Exactly solvable pieces for the spin-5/2 Heisenberg model on the J₁–J₂ diamond lattice, J = (1, 1/3)

Spins 5/2 sit on the infinite J₁–J₂ diamond lattice. Its 3D cell has two sites (A1, A2), and A2(1,0,0) is A2 shifted by (1,0,0) cells. Each cell's 16 bonds form two symmetry classes:
class 1, J₁ = 1: A1–A2, A1–A2(1,0,0), A1–A2(0,1,0), A1–A2(0,0,−1) (first neighbours, making a connected net)
class 2, J₂ = 1/3: A1–A1(1,0,0), A1–A1(0,1,0), A1–A1(0,0,1), A1–A1(1,−1,0), A1–A1(1,0,1), A1–A1(0,1,1), A2–A2(1,0,0), A2–A2(0,1,0), A2–A2(0,0,1), A2–A2(1,−1,0), A2–A2(1,0,1), A2–A2(0,1,1) (second neighbours, making separate nets)
H = Σ J Sᵢ·Sⱼ counts each bond once, with ħ = 1. Bound the ground-state energy per site, e.

Decimal bounds are rounded outwards (lower ones down, upper ones up). Gaps and percentages come from the printed numbers.

Let cₖ be the mean of ⟨S·S⟩ over class k. The classes have 2 and 6 bonds per site, so e = 2c₁ + 2c₂. An operator inequality on a small piece, averaged over its symmetry copies, constrains c₁ and c₂ in any state. Minimizing e under such constraints gives a lower bound. A piece's sites are numbered as listed, and a sum of spins shares its letter with its quantum number.

Single bonds allow −35/4 ≤ c₁, c₂ ≤ 25/4, so e ≥ −35, with the optimum c = (−35/4, −35/4).

Stars.
(a) On the four-arm star {A1, A2, A2(1,0,0), A2(0,1,0), A2(0,0,−1)}, K = S₂+S₃+S₄+S₅ and T = S₁+K give S₁·K = (1/2)T(T+1) − (1/2)K(K+1) − 35/8, with minimum −55/2 at (K, T) = (10, 15/2) (next −25 at (9, 13/2), then −45/2 at (8, 11/2)). Its four bonds of class 1 give 4c₁ ≥ −55/2, which the last optimum's −35 violates.
(b) On the 16-arm star {A1, A2, A1(1,0,0), A1(−1,0,0), A1(0,1,0), A1(0,−1,0), A1(0,0,1), A1(0,0,−1), A2(1,0,0), A2(0,1,0), A2(0,0,−1), A1(1,−1,0), A1(−1,1,0), A1(1,0,1), A1(−1,0,−1), A1(0,1,1), A1(0,−1,−1)}, K = S₂+…+S₁₇ and T = S₁+K give S₁·K = (1/2)T(T+1) − (1/2)K(K+1) − 35/8, with minimum −205/2 at (K, T) = (40, 75/2) (next −100 at (39, 73/2), then −195/2 at (38, 71/2)). Its four class-1 and twelve class-2 bonds give 4c₁ + 12c₂ ≥ −205/2, which the last optimum's −140 violates.
By (a) and (b), e = (1/3)(4c₁) + (1/6)(4c₁ + 12c₂) ≥ −55/6 − 205/12 = −105/4, now at c = (−55/8, −25/4).

Simplices.
(c) On the tetrahedron {A1, A2, A1(0,−1,0), A1(0,0,1)}, T = S₁+S₂+S₃+S₄ gives S₁·S₂ + S₁·S₃ + S₁·S₄ + S₂·S₃ + S₂·S₄ + S₃·S₄ = (1/2)T(T+1) − 35/2, with minimum −35/2 at T = 0 (next −33/2 at 1, then −29/2 at 2). Its bonds 1–2, 2–3, 2–4 (class 1) and 1–3, 1–4, 3–4 (class 2) give 3c₁ + 3c₂ ≥ −35/2, which the last optimum's −315/8 violates.
By (c), e = (2/3)(3c₁ + 3c₂) ≥ −35/3, now at c = (−27/4, 11/12).

Complete multipartite pieces gain nothing, as c = (−27/4, 11/12) still satisfies all 6 inequalities kept for these pieces, which aren't listed here.

Pieces with weighted inner bonds.
(d) On the 5-site simplex {A1, A2, A2(1,0,0), A2(0,1,0), A2(0,0,−1)}, K = S₂+S₃+S₄+S₅ and T = S₁+K give 8S₁·K + 5(S₂·S₃ + S₂·S₄ + S₂·S₅ + S₃·S₄ + S₃·S₅ + S₄·S₅) = 4T(T+1) − (3/2)K(K+1) − 245/2, with minimum −275/2 at (K, T) = (3, 1/2) and (4, 3/2) (next −265/2 at (5, 5/2), then −257/2 at (2, 1/2)). Its bonds 1–2, 1–3, 1–4, 1–5 (class 1) and 2–3, 2–4, 2–5, 3–4, 3–5, 4–5 (class 2), counted with their weights, give 32c₁ + 30c₂ ≥ −275/2, which the last optimum's −377/2 violates.
(e) On the 8-site piece {A1, A2, A1(−1,0,0), A1(0,−1,0), A1(0,0,1), A2(1,0,0), A2(0,1,0), A2(0,0,−1)}, K = S₁+S₂, L = S₃+S₄+S₅, M = S₆+S₇+S₈, N = L+M and T = K+N give 7K·N + 6(S₆·S₇ + S₆·S₈ + S₇·S₈) + 6(S₃·S₄ + S₃·S₅ + S₄·S₅) + 14S₁·S₂ = (7/2)T(T+1) − (7/2)N(N+1) + 3M(M+1) + 3L(L+1) + (7/2)K(K+1) − 280, with minimum −551/2 at (K, L, M, N, T) = (0, 1/2, 1/2, 0, 0), (0, 1/2, 1/2, 1, 1), (1, 1/2, 1/2, 1, 0) and (5, 11/2, 11/2, 11, 6) (next −547/2 at (1, 1/2, 3/2, 2, 1) and (5, 9/2, 11/2, 10, 5)), up to swapping like groups of sites. Its seven class-1 and twelve class-2 bonds, counted with their weights, give 56c₁ + 78c₂ ≥ −551/2, which the last optimum's −613/2 violates.
By (d) and (e), e = (11/204)(32c₁ + 30c₂) + (1/204)(56c₁ + 78c₂) ≥ −3025/408 − 551/408 = −149/17, now at c = (−205/68, −93/68).

Trial states give upper bounds.
Point the spins in a plane, with A1 at 0°, A2 at 120°, and turn them by 0°, 120° and 210° per cell along the three axes. Then c₁ = (25/16)cos 90° + (75/16)cos 120° and c₂ = (25/24)cos 0° + (25/24)cos 30° + (25/12)cos 120° + (25/12)cos 150°, so e ≤ −6.4917.
Put A2 down and A1 up, reversing with each step along the third axis. Then 3 of 4 and 6 of 12 bonds are antiparallel, so c = (−25/8, 0) and e ≤ −25/4 = −6.25.
On each antiparallel bond of class 1, with i up and j down, now apply exp(−2iθ SˣᵢSʸⱼ), and write s = sin θ, u = cos θ. These gates commute, and a partner of spin S shortens a site's mean spin by u^(2S). Summing 2S over a site's partners gives m = 15. With g = uᵐ⁻¹, a gated bond's ⟨S·S⟩ is multiplied by gᵢgⱼ + s(gᵢ + gⱼ), and any other's by u^(2S) for each partner that its ends don't share:
  c₁ = −(75/16)u²⁸ + (25/16)u³⁰ − (75/8)su¹⁴
  c₂ = (25/8)u²⁰ − (25/8)u³⁰
At s = 0.08, c ≈ (−3.5825, 0.0926) and e ≤ −6.9798.

Each row keeps the pieces above it, except in the last column. Gaps run from the exact fractions above to the −6.9798 of the gated state, relative to its magnitude.
pieces added | inequalities kept for these pieces (the strongest for each left side) | e ≥ | gap | e ≥ from these and single bonds
single bonds | 4 | −35.0000 | 401% | −35.0000
stars | 4 | −26.2500 | 276% | −26.2500
simplices | 4 | −11.6667 | 67% | −11.6667
complete multipartite pieces | 6 | −11.6667 | 67% | −14.6000
pieces with weighted inner bonds | 474 | −8.7648 | 26% | −8.7648
The last column also rests on:
  4c₁ + 5c₂ ≥ −111/4, from equal weights on the triangular bipyramid {A2(1,0,0), A1(1,−1,0), A1(1,0,1), A1, A1(1,0,0)}
  for complete multipartite pieces, e = (2/5)c₁ + (2/5)(4c₁ + 5c₂) ≥ −7/2 − 111/10 = −73/5
Of the inequalities kept in all rows together, 482 aren't printed above, as no bound in the table needs them.

So −8.7648 ≤ e ≤ −6.9798. The gated state leaves slack 25.6380 in (d) and 82.1028 in (e). Multiplied by 11/204 and 1/204, that is 77% and 23% of the gap of 1.7850. With e ≤ −6.9798, single bonds and the lettered inequalities force −6.875 ≤ c₁ ≤ 0.150; −3.640 ≤ c₂ ≤ 3.386.